A band-filling lower bound for the Hubbard model on the anisotropic triangular lattice at n = 3/4

Spin-½ electrons move on an infinite two-dimensional lattice. The bond vectors, in the lattice basis, are of two types:
  α (sides): (1,0), (0,1), with t = 1
  β (one diagonal): (1,1), with t = 0.3
Each site has six bonds.

  H = −Σ_bonds t T_ij + Σ_sites U d_i,

with T_ij = Σ_σ (c†_iσ c_jσ + h.c.), n_i = n_i↑ + n_i↓ and d_i = n_i↑ n_i↓. Here U = 6. There are n = 3/4 electrons per site, and e is the ground-state energy per site. How well does Pauli's principle for the Hubbard operators bound e?

Bounds are rounded outwards (lower ones down, upper ones up), and a tiny safety margin can shift even round values. Gaps and percentages come from the printed numbers.

All sites are equivalent, so a ground state averaged over lattice symmetries and spin rotations has ⟨n_iσ⟩ = 3/8. Split c_σ into ξ_σ = c_σ(1 − n_−σ) and η_σ = c_σ n_−σ. Their mean anticommutators are 5/8 and 3/8, with no cross term. On a site Σ_σ η†η = 2d and ξ†η = 0, so for any μ and λ, H − μN is a quadratic form in (ξ, η). Each level ε of the hopping matrix gives it the block [[ε − μ, ε − λ], [ε − λ, ε − μ + 3]]. Since 0 ≤ A†A ≤ {A, A†} for any sum A of these operators, the matching block of occupations lies between 0 and diag(5/8, 3/8). Its least energy f is the sum of the negative eigenvalues of that diagonal matrix times the form's block. They solve E² − τE + D = 0, with τ the product's trace and D its determinant. With both spins,
  e ≥ 0.75μ + 2 avg f(ε),
where avg is the mean over the levels.

The band is ε = −2 cos k₁ − 2 cos k₂ − 0.6 cos(k₁ + k₂). Let w sum the products of t over the walks of j steps from the origin to each site. By j:
    1: 1 on (−1,0), (0,−1), (0,1), (1,0); 0.3 on (−1,−1), (1,1). Σw² = 4.18.
    2: 4.18 on (0,0); 2 on (−1,−1), (−1,1), (1,−1), (1,1); 1 on (−2,0), (0,−2), (0,2), (2,0); 0.6 on (−2,−1), (−1,−2), (−1,0), (0,−1), (0,1), (1,0), (1,2), (2,1); 0.09 on (−2,−2), (2,2). Σw² = 40.3686.
    3: 9.54 on 4 sites; 3.681 on (−1,−1), (1,1); 3.6 on (0,0); 3.27 on 4 sites; 3 on 4 sites; 1.8 on 8 sites; 1 on 4 sites; 0.9 on 4 sites; 0.27 on 4 sites; 0.027 on (−3,−3), (3,3). Σw² = 516.33058.
    4: 40.3686 on (0,0); 27.24 on (−1,−1), (1,1); 26.16 on (−1,1), (1,−1); 17.62 on 4 sites; 14.724 on 4 sites; 11.124 on 4 sites; 8.1924 on (−2,−2), (2,2); 6 on (−2,2), (2,−2); 5.08 on 4 sites; 4.8 on 4 sites; 4 on 4 sites; 3.708 on 4 sites; 3.6 on 4 sites; 1.2 on 4 sites; 1.08 on (−3,−3), (3,3); 1 on 4 sites; 0.54 on 4 sites; 0.108 on 4 sites; 0.0081 on (−4,−4), (4,4). Σw² ≈ 7672.1.
The moment M_j = avg ε^j is (−1)^j w at the start, and M_2j = Σw². These and longer walks give M_1 = 0, M_2 = 4.18, M_3 = −3.6, M_4 = 40.3686, M_5 = −75.24, M_6 = 516.33058, M_7 ≈ −1398.1 and M_8 ≈ 7672.1. Numbers marked ≈ are rounded from exact fractions, which the later steps use.

A site's |t| add up to 4.6, so x = ε/4.6 lies in [−1, 1], and any polynomial p(x) ≤ f there gives a bound. It suffices that p ≤ 0, p ≤ τ and p² − τp + D ≥ 0, which exact root isolation confirms. The mean of x^j is M_j/4.6^j, shown rounded where it is long.
  μ = 0.2, λ = −0.9: τ = ε + 0.925, D = 0.1875ε − 411/1280, p = −2.159x² + 1.784x − 0.369, and 0.15 + 2(−0.369 − 2.159 × 0.19754) gives e ≥ −1.4410.
  μ = 0.2, λ = −0.8: τ = ε + 0.925, D = 0.234375ε − 0.28125, p = 1.261x⁴ + 0.291x³ − 3.004x² + 1.716x − 0.265, and 0.15 + 2(−0.265 − 3.004 × 0.19754 + 0.291 × (−0.036985) + 1.261 × 0.090160) gives e ≥ −1.3610.
  μ = 0.1, λ = −0.9: τ = ε + 1.025, D = 0.234375ε − 33/128, p = −1.664x⁶ − 0.903x⁵ + 2.933x⁴ + 1.156x³ − 3.251x² + 1.503x − 0.215, and 0.075 + 2(−0.215 − 3.251 × 0.19754 + 1.156 × (−0.036985) + 2.933 × 0.090160 − 0.903 × (−0.036531) − 1.664 × 0.054498) gives e ≥ −1.3115.
For the last, with each entry rounded from its exact value:
ε | τ | D | roots | f | p
−4.6 | −3.575 | −1.336 | −3.916, 0.341 | −3.916 | −3.953
−3.45 | −2.425 | −1.066 | −2.805, 0.380 | −2.805 | −2.812
−2.3 | −1.275 | −0.797 | −1.734, 0.459 | −1.734 | −1.738
−1.15 | −0.125 | −0.527 | −0.791, 0.666 | −0.791 | −0.800
0 | 1.025 | −0.258 | −0.209, 1.234 | −0.209 | −0.215
1.15 | 2.175 | 0.012 | 0.005, 2.170 | 0 | −0.014
2.3 | 3.325 | 0.281 | 0.087, 3.238 | 0 | −0.003
3.45 | 4.475 | 0.551 | 0.127, 4.348 | 0 | −0.011
4.6 | 5.625 | 0.820 | 0.150, 5.475 | 0 | −0.441

Upper bounds come from trial states. Uncorrelated sites, filled at random so as to minimize just the on-site terms, have energy 0. A Hartree–Fock state in a tripled cell (local spins up to 0.27, hardly any net spin) gives e ≤ −0.9142. Separate strips holding 5/6 of the bonds, in matrix-product states of bond dimension 120, give e ≤ −0.9827. A gap is the distance from a lower bound to −0.9827, relative to the energy 0.9827 gained over the uncorrelated sites.

Higher degrees use longer walks:
highest degree allowed | μ | λ | lower bound | gap | seconds
2 | 0.2 | −0.9 | −1.4410 | 47% | 0.1
4 | 0.2 | −0.8 | −1.3610 | 38% | 0.1
6 | 0.1 | −0.9 | −1.3115 | 33% | 0.2
8 | 0.12 | −0.83 | −1.3051 | 33% | 0.2
12 | 0.12 | −0.81 | −1.3042 | 33% | 0.3
16 | 0.13 | −0.83 | −1.3018 | 32% | 0.3
24 | 0.13 | −0.82 | −1.3001 | 32% | 1

Bounding the two parts of H separately gives −1.6739 for the free band (at degree 24) and 0 for the on-site term, a gap of 70%. The table's last row closes 54% of that. With λ = μ, so that no multiple of ξ†η = 0 is added to H − μ Σ c†c, degree 24 gives −1.4723 in place of −1.3001.

Anderson's bound instead spreads one cell of H − μN over equivalent terms of an operator h on the sites 00 01 10 11 12 21, numbered from 1, and takes its lowest level over all particle numbers. Sites are named by position, so 10 is the site at (1,0). The best weights, at μ = 0.98, round to
  h = −0.3(T_12 + T_13)/2 − 0.94(T_24 + T_34)/2 − 0.76(T_45 + T_46)/2 − 0.23 T_14 − 0.07(T_25 + T_36)/2 + 0.61 d_1 + 1.42(d_2 + d_3)/2 + 3.42 d_4 + 0.55(d_5 + d_6)/2 − 0.12 n_1 − 0.22(n_2 + n_3)/2 − 0.57 n_4 − 0.07(n_5 + n_6)/2.
With 0, 1, 2, … electrons the lowest levels are about 0.00, −1.30, −2.07, −2.177, −2.226, −2.224, −2.14, −1.93, −1.54, −1.02, −0.37, 0.91, 4.04. The proved minimum gives e ≥ −2.2260 + 0.98 × 0.75 = −1.4910. A separate certificate, not shown, has less rounded coefficients, and its own minimum over all particle numbers gives −1.4897.
Below, n varies, and new upper bounds are from mean-field states.
n | separate parts | degree 24 | cluster | upper bound
1/4 | −0.9238 | −0.9023 | −1.0956 | −0.8255
1/2 | −1.4515 | −1.3149 | −1.5598 | −1.0702
3/4 | −1.6739 | −1.3001 | −1.4897 | −0.9827
1 | −1.6722 | −0.8830 | −1.0035 | −0.5926
The cluster never beats the degree-24 bound here.

Result: −1.3001 ≤ e ≤ −0.9827, a gap of 32%. The lower bound comes from band filling at degree 24, by a separate certificate that is not shown. The best mean-field energy found, −0.9142, is too high by 0.0685 to 0.3859.